The saturation field of a spin-(½, 1) Heisenberg strip with two sites, one triangle and one square per cell

Each cell n ∈ ℤ has spins aₙ and bₙ of lengths ½ and 1 (ħ = 1), and

H = H₀ − h Sᶻ_total, with H₀ = Σₙ [aₙ·bₙ + bₙ·aₙ₊₁ − 2 (aₙ·aₙ₊₁ + bₙ·bₙ₊₂)].

Bracket h_sat, the least h at which the polarized state is a ground state.

Upper bounds are rounded up, after adding a tiny safety margin.

The polarized state has ⟨H₀⟩ = 2 × 1/2 − 2 × 1/4 − 2 × 1 = −1.5 per cell. A magnon (one spin lowered by a step) of momentum k costs an eigenvalue of h + T, where the Hermitian matrix T has

T_aa = −2 cos k, T_bb = 3 − 4 cos 2k, T_ab = 0.5√2 (1 + e^(−ik)).

With u = cos k, det(h + T) = h² − 8u²h − 2uh + 7h + 16u³ − 15u − 1. This is h(h − 3) at k = 0 and (h − 1)(h + 2) at k = π. Over all k, the largest root in h occurs at k = 0. Below it a magnon lowers the energy, so h_sat ≥ h₁ = 3, where det(h + T) = 16(u − 1)(u² − 0.5u − 1.8125).

For each spin let ν = s − Sᶻ and β = S⁺/√(2s). Then, summing the quadratic form over sites, H = const + β†(h + T)β + V, with

V = Σₙ [ν(aₙ)ν(bₙ) + ν(bₙ)ν(aₙ₊₁) − 2 [ν(aₙ)ν(aₙ₊₁) + ν(bₙ)ν(bₙ₊₂)] + (h + 3) ν(bₙ)(ν(bₙ) − 1)/2].

At h = 3, with |A|² = A†A, β†(h + T)β = Σₙ [(1/2) |a⁺ₙ + b⁺ₙ|² + (1/2) |b⁺ₙ + a⁺ₙ₊₁|² + |a⁺ₙ − a⁺ₙ₊₁|² + |b⁺ₙ − b⁺ₙ₊₂|²]. Magnons attract through ν(aₙ)ν(aₙ₊₁) and ν(bₙ)ν(bₙ₊₂), so h₁ might not suffice.

From above, H is the sum of the translates of

K = (1/2) (a₂·b₂ + a₃·b₃ + b₁·a₂ + b₂·a₃) − 2 (a₂·a₃ + b₁·b₃) − h[(1/2) (aᶻ₂ + aᶻ₃) + (1/3) (bᶻ₁ + bᶻ₂ + bᶻ₃)],

whose polarized state lies below all its states with 1, 2, 3 and 4 magnons beyond h ≈ 3.19300, 2.651, 2.016 and 1.623 respectively (no larger number needs more than the highest of these), so h_sat ≤ 3.19301. Adding to K the best terms that cancel between translates gives 3.00001.

So 3 ≤ h_sat ≤ 3.00001, which is within 0.00001 of h₁. The upper bound comes from K with the best terms added, by a separate certificate that is not printed.

With coupling g on aₙ·aₙ₊₁ + bₙ·bₙ₊₂, the cluster a₁…b₃ confirms each h₁ as h_sat to 0.00001:

g | h₁ | reached at
each of −0.5, −1, −3, −4 and −6 | 3 | k = 0